Bounds from closed walks for the Hubbard model on the chain at n = 1

Spin-½ electrons move on an infinite one-dimensional lattice. The bonds are j–(j+1). Each site has two bonds.

  H = −Σ_bonds t T_ij + Σ_sites U d_i,

with T_ij = Σ_σ (c†_iσ c_jσ + h.c.), n_i = n_i↑ + n_i↓ and d_i = n_i↑ n_i↓. Here t = 1 and U = 1. There is n = 1 electron per site, and e is the ground-state energy per site. What do closed walks prove about e and ⟨d⟩?

Bounds are rounded outwards (lower ones down, upper ones up), and quadrature weights so that they add up to 1. Gaps come from the printed bounds, as does the percentage after “at least”, which is rounded down.

The Langer–Mattis bound. The lattice is bipartite, so averaging over particle–hole conjugation makes every ⟨n_iσ⟩ = ½. Then b_iσ = (2n_i,−σ − 1)c_iσ has {b, b†} = 1 and ⟨{c, b†}⟩ = 0, so c and b obey Pauli's principle as two orbitals would. Since d = (c†b + b†c)/4 + n_σ/2, H is quadratic in them apart from U/4 per site, and a level ε of the hopping matrix gives the block [[ε, 0.125], [0.125, 0]] for each spin. Filling the negative levels gives
  e ≥ 0.25 − avg √(ε² + 0.0625),
where avg is the mean over that matrix's spectrum. The Fermi sea in a staggered magnetic field ±Δ has ⟨d_i⟩ = ¼ − m_i², m_i being its staggered shift of ⟨n_i↑⟩. With |U|m² ≥ 2Δm − Δ²/|U|,
  e ≤ 0.25 + Δ² − avg √(ε² + Δ²).

The band is ε = −2 cos k. Let w count the walks of j steps to each site. Then Σw², averaged over the start, is M_2j = avg ε^2j.
  From the origin, by j:
    1: 1 on (−1), (1). Σw² = 2.
    2: 2 on (0); 1 on (−2), (2). Σw² = 6.
    3: 3 on (−1), (1); 1 on (−3), (3). Σw² = 20.
    4: 6 on (0); 4 on (−2), (2); 1 on (−4), (4). Σw² = 70.
    5: 10 on (−1), (1); 5 on (−3), (3); 1 on (−5), (5). Σw² = 252.
    6: 20 on (0); 15 on (−2), (2); 6 on (−4), (4); 1 on (−6), (6). Σw² = 924.
So M_2 = 2, M_4 = 6, M_6 = 20, M_8 = 70, M_10 = 252 and M_12 = 924.

In x = ε², the square root has negative even derivatives and positive odd ones. So Gauss's quadrature overestimates its mean, and Radau's, with an extra node at x = 0, underestimates it.
  One Gauss node, at M_2: e ≥ 0.25 − √(2 + 0.0625) ≥ −1.1862.
  One Radau node, at M_4/M_2 = 3 with weight M_2²/M_4 = 2/3, and Δ = 0.21: 0.25 + 0.0441 − (1/3) × 0.21 − (2/3)√(3 + 0.0441) gives e ≤ −0.9390.
More nodes are zeros of the orthogonal polynomials P_(j+1) = εP_j − a_j P_(j−1), with a_j = 2, 1, 1, 1, 1, 1. Each sum is of weight × square root, and its bound is certified from unrounded values.
  Gauss, to M_6: x² − 4x + 2 = 0 at 0.58579 and 3.41421; 0.50000 × 0.80516 + 0.50000 × 1.86459 ≈ 1.33488, so e ≥ −1.0849.
  Radau, to M_8, Δ = 0.14: x² − 5x + 5 = 0 at 1.38197 and 3.61803; 0.20000 × 0.14000 + 0.40000 × 1.18388 + 0.40000 × 1.90726 ≈ 1.26446, so e ≤ −0.9948.
  Gauss, to M_10: x³ − 6x² + 9x − 2 = 0 at 0.26795, 2.00000 and 3.73205; 0.33334 × 0.57485 + 0.33333 × 1.43614 + 0.33333 × 1.94796 ≈ 1.31964, so e ≥ −1.0697.
  Radau, to M_12, Δ = 0.11: x³ − 7x² + 14x − 7 = 0 at 0.75302, 2.44504 and 3.80194; 0.14286 × 0.11000 + 0.28572 × 0.87471 + 0.28571 × 1.56753 + 0.28571 × 1.95296 ≈ 1.27148, so e ≤ −1.0093.
Walks of 16 steps give −1.0654 ≤ e ≤ −1.0151, and of 24 steps give −1.0632 ≤ e ≤ −1.0196, and of 32 steps give −1.0628 ≤ e ≤ −1.0212, in <0.1 s. By Radau's rule the lower formula is at most −1.0625.

Anderson's bound instead spreads one cell of H − μN over equivalent terms of an operator h on the sites 0 1 2 3 4 5, numbered from 1, and takes its lowest level over all particle numbers. The best weights, at μ = 0.33, round to
  h = −0.17(T_12 + T_56)/2 − 0.5(T_23 + T_45)/2 − 0.33 T_34 + 0.04(d_1 + d_6)/2 + 0.33(d_2 + d_5)/2 + 0.63(d_3 + d_4)/2 + 0.04(n_1 + n_6)/2 − 0.11(n_2 + n_5)/2 − 0.26(n_3 + n_4)/2.
With 0, 1, 2, … electrons the lowest levels are about 0.00, −0.58, −1.08, −1.27, −1.421, −1.429, −1.430, −1.37, −1.30, −1.09, −0.85, −0.30, 0.34. The proved minimum gives e ≥ −1.4303 + 0.33 = −1.1003.
Below, U varies, and the best bounds' gap is relative to |upper bound|.
U | Langer–Mattis | cluster | upper bound | gap
0.25 | −1.2155 | −1.2719 | −1.2073 | 0.68%
0.5 | −1.1605 | −1.2126 | −1.1451 | 1.3%
1 | −1.0628 | −1.1003 | −1.0212 | 4.1%
2 | −0.9029 | −0.9017 | −0.7825 | 15%
4 | −0.6777 | −0.6117 | −0.4688 | 30%
The cluster is better at U = 2 and 4. At large U the two formulas tend to −4/|U| and −2/|U|.

At U = 1, a matrix-product state of bond dimension 100 improves the upper bound to −1.0401, so at least 45% of the gap between the two 32-step bounds lies on the upper side. Thus −1.0628 ≤ e ≤ −1.0401. The lower bound comes from walks of 32 steps, by a separate certificate that is not shown. Since e is concave in U with slope ⟨d⟩, the chord to U = 4 gives ⟨d⟩ ≥ (−0.6117 + 1.0401)/3 ≥ 0.142, and that to U = 0.25 gives ⟨d⟩ ≤ (−1.0401 + 1.2155)/0.75 ≤ 0.234. Uncertified, the 32-step lower bound's slope is 0.182, and the best trial state has 0.215.